The 0–0 Franck–Condon factor for ¹³⁸Ba³²S → ¹³⁸Ba³²S⁺

In the photoionization of ¹³⁸Ba³²S, each electronic state has a vibrational Hamiltonian H = −B d²/dρ² + V on ρ = r/rₑ > 0, where r is the bond length and z = 1 − 1/ρ. In cm⁻¹, for the reduced mass 25.955 u, without rotation or electron spin:

¹³⁸Ba³²S (¹Σ⁺): rₑ = 2.529 Å, B = 0.1015, V = 346200z² − 322000z³ − 835000z⁴ − 1107000z⁵ + 25000000z⁶, fitted to CCSD(T)/def2-TZVPP energies from 2.27 to 2.90 Å.
¹³⁸Ba³²S⁺ (²Π): rₑ = 2.737 Å, B = 0.0867, V = 268800z² − 265000z³ − 389000z⁴ − 343000z⁵ + 14000000z⁶, fitted to CCSD(T)/def2-TZVPP energies from 2.47 to 3.12 Å.

Outside those ranges each V is only made to keep a single well. These rounded numbers define the problem. Use energy bounds to enclose q, the squared overlap in r of the two exact ground states. All claims are about this model, not about experiment.

Bounds, including any figure marked "at least", are rounded outwards (lower ones down, upper ones up), with Eckart's ε − L and α rounded up, and β − L down. Percentages, ratios and ⟨V⟩ (as ε less the kinetic energy) come from the printed numbers, but ε − L for several functions does not.

If a trial state has energy ε, and L ≤ E₀ and ε < β ≤ E₁, then Eckart's inequality limits its angle α from the ground state: sin²α ≤ (ε − L)/(β − L), in radians. A better L is Temple's, ε − σ²/(β − ε), where σ² is the energy variance. Kratzer's potential D(z − η)² supplies a first L, and β, through its levels D(1 − η)²(1 − g/n²), with g = D/B and n = v + ½ + √(g + ¼).

For ¹³⁸Ba³²S, V ≥ 279500z² (g = 2753700) gives L = 168.3, and V ≥ 280000(z − 0.0004)² − 1 gives β = 503.6. The state ρ^1843.7 exp(−1842ρ) has kinetic energy 0.1015·1842²/3686.4 = 93.4206 and ⟨V⟩ ≈ 93.7100, so ε ≤ 187.1306. Then sin²α ≤ 18.9/335.3, and α ≤ 0.240. Its energy variance is 12.58, so Temple's bound is L = 187.0908, which gives sin²α ≤ 0.0398/316.5 and α ≤ 0.0113. On a grid, uncertified, α = 0.0032.

For ¹³⁸Ba³²S⁺, V ≥ 219870z² (g = 2536000) gives L = 138.0, and V ≥ 220000(z − 0.0004)² − 1 gives β = 412.4. The state ρ^1758.74 exp(−1757ρ) has kinetic energy 0.0867·1757²/3516.48 = 76.1122 and ⟨V⟩ ≈ 76.3244, so ε ≤ 152.4366. Then sin²α ≤ 14.5/274.4, and α ≤ 0.232. Its energy variance is 9.729, so Temple's bound is L = 152.3991, which gives sin²α ≤ 0.0375/260.0 and α ≤ 0.0121. On a grid, uncertified, α = 0.0034.

In r the trial states decay as exp(−728.35113r) and exp(−641.94373r), and peak at 2.5313 and 2.7397 Å. With I(n, k) = Γ(n)/kⁿ their overlap is

I(3603.44, 1370.29486)/√(I(3688.4, 1456.70226)·I(3518.48, 1283.88746)) ≈ 0.05986 ≈ cos 1.51090.

Angles between states obey the triangle inequality, so with Temple's bounds the exact states are 1.51090 ± 0.0234 apart, and 0.0013 ≤ q ≤ 0.0070. The table's later rows mix in neighbouring powers of ρ, equally on both sides, and θ is the angle between the two trial states.

functions | L from | ε − L of ¹³⁸Ba³²S | α of ¹³⁸Ba³²S | ε − L of ¹³⁸Ba³²S⁺ | α of ¹³⁸Ba³²S⁺ | θ | q | width/0.00359097 | time
1 | Kratzer | 18.9 | 0.240 | 14.5 | 0.232 | 1.5109 | [0.00, 0.26] | 7240% | –
1 | Temple | 0.0398 | 0.0113 | 0.0375 | 0.0121 | 1.51090 | [0.0013, 0.0070] | 159% | 6 ms
3 | Temple | 0.0398 | 0.0113 | 0.0374 | 0.0120 | 1.51090 | [0.0013, 0.0070] | 159% | 8 ms
5 | Temple | 6.34×10⁻⁶ | 0.000142 | 6.11×10⁻⁶ | 0.000154 | 1.5108579 | [0.003553, 0.003624] | 2.0% | 10 ms
7 | Temple | 3.90×10⁻⁷ | 3.52×10⁻⁵ | 1.95×10⁻⁷ | 2.74×10⁻⁵ | 1.51083943 | [0.003583, 0.003599] | 0.45% | 20 ms
9 | Temple | 3.96×10⁻¹⁰ | 1.12×10⁻⁶ | 6.26×10⁻¹⁰ | 1.56×10⁻⁶ | 1.510838456 | [0.00359031, 0.00359097] | 0.018% | 30 ms

Three functions gain almost nothing over one. From 1 to 9 functions the sum of Temple's two gaps shrinks 7.6×10⁷-fold, but that of the angles, which go as their square roots, only 8700-fold. In the last row ¹³⁸Ba³²S⁺ contributes 58% of the total. Harmonic states exp(−a(r − rₑ)²/2), with a₁ = 288.757 and a₂ = 235.047 Å⁻² and centres 0.208 Å apart, would give q = [2√(a₁a₂)/(a₁ + a₂)]·exp(−0.208²a₁a₂/(a₁ + a₂)) ≈ 0.0036567, too high by at least 6.5×10⁻⁵. In the Franck–Condon approximation, at least 99.6% of the transitions leave ¹³⁸Ba³²S⁺ vibrationally excited. The nine functions put the zero-point energies in [187.11928, 187.11929] and [152.42588, 152.42589], so it changes by an amount in [−34.69341, −34.69339] cm⁻¹.

Gaps and ratios use the printed bounds unless stated. Intermediate decimals and uncertified values are each rounded from full precision.